Lattice gas on the close-packed bilayer, with a hard core, V₁′, V₂ and V₃′

The infinite close-packed bilayer consists of the integer points (x, y, z) with z = 0 or 1 and x − y ≡ z mod 3, with metric R² = x² + xy + y² + 2z². Each site has an occupation n = 0 or 1, and H = Σ V nᵢnⱼ, counting each pair once, with couplings labelled by symmetry class. No two particles may form a pair of class 1.

class | R² | example | pairs per site
1 | 3 | (0,0,0) to (1,1,0), Δz = 0 | 3
1′ | 3 | (0,0,0) to (1,0,1), Δz = ±1 | 3/2
2 | 6 | (0,0,0) to (0,2,1) | 3/2
3′ | 9 | (0,0,0) to (2,1,1), Δz = ±1 | 3

Bound the least energy per site E₀ at each density θ from 0 to close packing, for (V₁′, V₂, V₃′) = (6, −1, 1), (10, 1, 3), (10, 3, −1), (5, 4, 2), (10, 6, −5) and (3, 2, 3).

With spatial averages θ = ⟨n⟩ and P = ⟨nᵢnⱼ⟩, the energy per site is E = (3/2)V₁′P₁′ + (3/2)V₂P₂ + 3V₃′P₃′. An inequality that holds in every state of a small cluster can be averaged over all the cluster's symmetry images. That makes it a linear constraint on these moments in any configuration, periodic or not. Below, a, b, c, … are the values on a cluster's sites, in order, and brackets give the classes of their pairs. Coexisting domains of two structures attain the chord between their points (θ, E). Kanamori's method proves a chord to be E₀ by writing E minus the chord as a sum of nonnegative terms.

For (6, −1, 1), E = 9P₁′ − (3/2)P₂ + 3P₃′. A search of periodic cells suggests these structures, with moments (θ, P₁′, P₂, P₃′):
I: the empty lattice; (0, 0, 0, 0); E = 0
II: particles only at (0,0,0), (0,2,1), with periods (2,2,0), (−2,4,0) (8-site cell); (1/4, 0, 1/4, 0); E = −3/8
III: particles only where x ≡ 0 mod 3 (6-site cell); (1/3, 1/9, 1/9, 1/9); E = 7/6

On the tetrahedron a (0,0,0), b (1,0,1), c (2,1,1), d (0,2,1) [bc, bd, cd excluded; ab in class 1′; ad in 2; ac in 3′], the integer N = b+c+d−a has ⟨N⟩ = 2θ and ⟨N²⟩ = 4θ − 2P₁′ − 2P₂ − 2P₃′, so N(N−1) ≥ 0 gives L₁ = θ − P₁′ − P₂ − P₃′ ≥ 0.
Chord I–II is exact, as E + (3/2)θ = (3/2)L₁ + (21/2)P₁′ + (9/2)P₃′ ≥ 0.
On the tetrahedron a (0,0,0), b (1,1,0), c (−1,2,0), d (0,−1,1) [ab, ac, bc excluded; ad in 1′; bd, cd in 3′], N = a+b+c+d has ⟨N⟩ = 4θ and ⟨N²⟩ = 4θ + 2P₁′ + 4P₃′, so (N−1)(N−2) ≥ 0 gives L₂ = 1 − 4θ + P₁′ + 2P₃′ ≥ 0.
On the regular tetrahedron a (2,−1,0), b (0,0,0), c (1,1,0), d (1,0,1) [ab, ac, bc excluded; ad, bd, cd in 1′], N = a+b+c+d has ⟨N⟩ = 4θ and ⟨N²⟩ = 4θ + 6P₁′, so (N−1)(N−2) ≥ 0 gives L₃ = 1 − 4θ + 3P₁′ ≥ 0.
Chord II–III is exact, as E − ((37/2)θ − 5) = (3/2)L₁ + (9/4)L₂ + (11/4)L₃ ≥ 0.
On (0,0,0), (1,1,0), (−1,2,0) [all pairs excluded], only one particle fits, so L₄ = 1 − 3θ ≥ 0.
Also 1/3 − θ = (1/3)L₄, so III is close-packed.

So at chemical potential μ the ground state has θ = 1/4 for −3/2 < μ < 37/2. A linear program at fixed θ also bounds E₀, starting from the range that the one-site moment leaves each term alone (Fréchet's inequalities). The table gives its bound at the θ of II and III as larger clusters are admitted, and the worst gap there, relative to |E| = 7/6 of III.

θ | 1/4 | 1/3 | gap
each term alone (Fréchet) | −3/8 | −1/2 | 143%
plus L on ≤ 3 sites | −3/8 | −1/2 | 143%
plus L on ≤ 4 sites | −3/8 | 7/6 | 0

For (10, 1, 3), E = 15P₁′ + (3/2)P₂ + 9P₃′. The candidates are:
I: θ = 0, E = 0
IV: particles only where 3x + z ≡ 1 mod 9 (6-site cell); (1/6, 0, 0, 0); E = 0
II: θ = 1/4, E = 3/8
III: θ = 1/3, E = 17/6

Chord I–IV is exact, as E = 15P₁′ + (3/2)P₂ + 9P₃′ ≥ 0.
On a (0,0,0), b (1,1,0), c (−1,2,0), d (1,0,1), e (2,1,1), f (0,2,1) [ab, ac, bc, de, df, ef excluded; ad, bd, be, bf, cf in 1′; af, cd in 2; ae, ce in 3′], N = a+b+c+d+e+f has ⟨N⟩ = 6θ and ⟨N²⟩ = 6θ + 10P₁′ + 4P₂ + 4P₃′, so (N−1)(N−2) ≥ 0 gives L₅ = 1 − 6θ + 5P₁′ + 2P₂ + 2P₃′ ≥ 0.
Chord IV–II is exact, as E − ((9/2)θ − 3/4) = (3/4)L₅ + (45/4)P₁′ + (15/2)P₃′ ≥ 0.
Chord II–III is exact, as E − ((59/2)θ − 7) = (15/4)L₂ + (5/2)L₃ + (3/4)L₅ ≥ 0.
So θ = 1/6 for 0 < μ < 9/2 and θ = 1/4 for 9/2 < μ < 59/2. At θ = 1/3 the linear program's bound, with Fréchet's inequalities always kept, drops from 17/6 to 2 without L₂ and 8/3 without L₅. No other single L matters there.

For (10, 3, −1), E = 15P₁′ + (9/2)P₂ − 3P₃′. The candidates are:
I: θ = 0, E = 0
V: particles only where 4x − y ≡ 0, 7 mod 18 (12-site cell); (1/6, 0, 0, 1/12); E = −1/4
VI: particles only where y + 2z ≡ 0 mod 4 (8-site cell); (1/4, 0, 1/6, 1/12); E = 1/2
III: θ = 1/3, E = 11/6

On the tetrahedron a (2,−1,0), b (0,0,0), c (3,0,0), d (0,2,1) [ab, ac excluded; bd in 2; bc in a further class 3, with R² = 9; ad, cd in 3′], N = a+b+c−d has ⟨N⟩ = 2θ and ⟨N²⟩ = 4θ − 2P₂ − 4P₃′ + 2P₃, so N(N−1) ≥ 0 gives θ − P₂ − 2P₃′ + P₃ ≥ 0. On the tetrahedron a (0,0,0), b (0,3,0), c (1,0,1), d (−1,1,1) [cd excluded; ac, ad in 1′; ab in 3; bc, bd in 3′], N = a−b+c+d has ⟨N⟩ = 2θ and ⟨N²⟩ = 4θ + 4P₁′ − 4P₃′ − 2P₃, so N(N−1) ≥ 0 gives θ + 2P₁′ − 2P₃′ − P₃ ≥ 0. Adding these two cancels P₃ and leaves L₆ = 2θ + 2P₁′ − P₂ − 4P₃′ ≥ 0.
Chord I–V is exact, as E + (3/2)θ = (3/4)L₆ + (27/2)P₁′ + (21/4)P₂ ≥ 0.
On the regular octahedron a (0,0,0), b (1,1,0), c (−1,2,0), d (1,0,1), e (−1,1,1), f (0,2,1) [ab, ac, bc, de, df, ef excluded; ad, ae, bd, bf, ce, cf in 1′; af, be, cd in 2], N = a+b+c+d+e+f has ⟨N⟩ = 6θ and ⟨N²⟩ = 6θ + 12P₁′ + 6P₂, so (N−1)(N−2) ≥ 0 gives L₇ = 1 − 6θ + 6P₁′ + 3P₂ ≥ 0.
Chord V–VI is exact, as E − (9θ − 7/4) = (3/4)L₆ + (7/4)L₇ + 3P₁′ ≥ 0.
Chord VI–III is exact, as E − (16θ − 7/2) = 3L₁ + L₃ + (5/2)L₇ ≥ 0.
So θ = 1/6 for −3/2 < μ < 9 and θ = 1/4 for 9 < μ < 16. At θ = 1/3 the linear program's bound drops from 11/6 to 19/12 without L₁ and 1 without L₇. No other single L matters there.

For (5, 4, 2), E = (15/2)P₁′ + 6P₂ + 6P₃′. The candidates are:
I: θ = 0, E = 0
IV: θ = 1/6, E = 0
VII: particles only where x + y + 4z ≡ 0, 3 mod 8 (16-site cell); (1/4, 1/12, 0, 1/24); E = 7/8
III: θ = 1/3, E = 13/6

Chord I–IV is exact, as E = (15/2)P₁′ + 6P₂ + 6P₃′ ≥ 0.
On a (0,0,0), b (1,1,0), c (−1,2,0), d (0,3,0), e (1,0,1), f (−1,1,1), g (2,1,1), k (0,2,1), add these lines, whose means follow the arrows:
  −(b + c + d + e + g + k) → −6θ
  be + bg + bk + ck + dk − af → 4P₁′
  ce + dg → 2P₂
  ag + cg + de + df → 4P₃′
Over 36 allowed states the least sum is −1, so L₈ = 1 − 6θ + 4P₁′ + 2P₂ + 4P₃′ ≥ 0.
Chord IV–VII is exact, as E − ((21/2)θ − 7/4) = (1/2)L₅ + (5/4)L₈ + (5/2)P₂ ≥ 0.
On the sites of L₃, N = a+b+c−d has ⟨N⟩ = 2θ and ⟨N²⟩ = 4θ − 6P₁′, so N(N−1) ≥ 0 gives L₉ = θ − 3P₁′ ≥ 0.
Chord VII–III is exact, as E − ((31/2)θ − 3) = 3L₅ + (5/2)L₉ ≥ 0.
So θ = 1/6 for 0 < μ < 21/2 and θ = 1/4 for 21/2 < μ < 31/2. At θ = 1/3 the linear program's bound drops from 13/6 to 7/4 without L₉. No other single L matters there.

For (10, 6, −5), E = 15P₁′ + 9P₂ − 15P₃′. The candidates are:
I: θ = 0, E = 0
V: θ = 1/6, E = −5/4
III: θ = 1/3, E = 1

Chord I–V is exact, as E + (15/2)θ = (15/4)L₆ + (15/2)P₁′ + (51/4)P₂ ≥ 0.
On the sites of L₂, N = a+b+c−d has ⟨N⟩ = 2θ and ⟨N²⟩ = 4θ − 2P₁′ − 4P₃′, so N(N−1) ≥ 0 gives L₁₀ = θ − P₁′ − 2P₃′ ≥ 0.
On the sites of L₈, add:
  d + g → 2θ
  af − (bg + dk) → −P₁′
  −dg → −P₂
  −(ag + cg + de + df) → −4P₃′
Over 36 allowed states the least sum is 0, so L₁₁ = 2θ − P₁′ − P₂ − 4P₃′ ≥ 0.
Chord V–III is exact, as E − ((27/2)θ − 7/2) = (7/2)L₇ + (9/2)L₁₀ + (3/2)L₁₁ ≥ 0.
So θ = 1/6 for −15/2 < μ < 27/2.

For (3, 2, 3), E = (9/2)P₁′ + 3P₂ + 9P₃′. The candidates are:
I: θ = 0, E = 0
IV: θ = 1/6, E = 0
VIII: particles only where y ≡ 0 mod 4 (8-site cell); (1/4, 1/12, 1/12, 0); E = 5/8
III: θ = 1/3, E = 11/6

Chord I–IV is exact, as E = (9/2)P₁′ + 3P₂ + 9P₃′ ≥ 0.
On a (1,−2,0), b (2,−1,0), c (0,0,0), d (3,0,0), e (1,1,0), f (4,1,0), g (−1,2,0), k (2,2,0), l (0,3,0), m (−2,4,0), o (3,−1,1), p (1,0,1), r (−1,1,1), s (2,1,1), t (0,2,1), u (1,3,1), add:
  −(o + r + u) − 2(b + c + d + g + k + l) − 5(p + s + t) − 6e → −36θ
  5(ep + es + et) + 2(bp + cp + ds + gt + ks + lt) − (bo + cr + do + gr + ku + lu) → 21P₁′
  2(bs + ct + dp + gp + kt + ls) + eo + er + eu → 15P₂
  3(bt + cs + dt + gs + kp + lp) + 2(br + co + du + gu + ko + lr) + ao + ar + fo + fu + mr + mu → 36P₃′
  bl + ck + dg + or + ou + ru − (ad + ag + bf + cm + fl + km) → 0, in a further class 4, with R² = 12
Over 840 allowed states the least sum is −6, so L₁₂ = 2 − 12θ + 7P₁′ + 5P₂ + 12P₃′ ≥ 0.
Chord IV–VIII is exact, as E − ((15/2)θ − 5/4) = (1/4)L₈ + (1/2)L₁₂ + 2P₃′ ≥ 0.
On the tetrahedron a (0,0,0), b (1,1,0), c (−1,2,0), d (1,0,1) [ab, ac, bc excluded; ad, bd in 1′; cd in 2], N = a+b+c−d has ⟨N⟩ = 2θ and ⟨N²⟩ = 4θ − 4P₁′ − 2P₂, so N(N−1) ≥ 0 gives L₁₃ = θ − 2P₁′ − P₂ ≥ 0.
On a (2,−1,0), b (3,0,0), c (1,1,0), d (2,2,0), e (0,3,0), f (1,0,1), g (−1,1,1), k (0,2,1), add:
  −(a + b + d + e + g) − 2(c + f + k) → −11θ
  2(cf + ck) + af + ek → 6P₁′
  bf + cg + dk → 3P₂
  ag + ak + bk + df + ef + eg → 6P₃′
Over 36 allowed states the least sum is −2, so L₁₄ = 2 − 11θ + 6P₁′ + 3P₂ + 6P₃′ ≥ 0.
Chord VIII–III is exact, as E − ((29/2)θ − 3) = (1/2)L₉ + (3/2)L₁₃ + (3/2)L₁₄ ≥ 0.
So θ = 1/6 for 0 < μ < 15/2 and θ = 1/4 for 15/2 < μ < 29/2.

The searches whose results were kept took 0.5 s, with candidate clusters and inequalities already listed.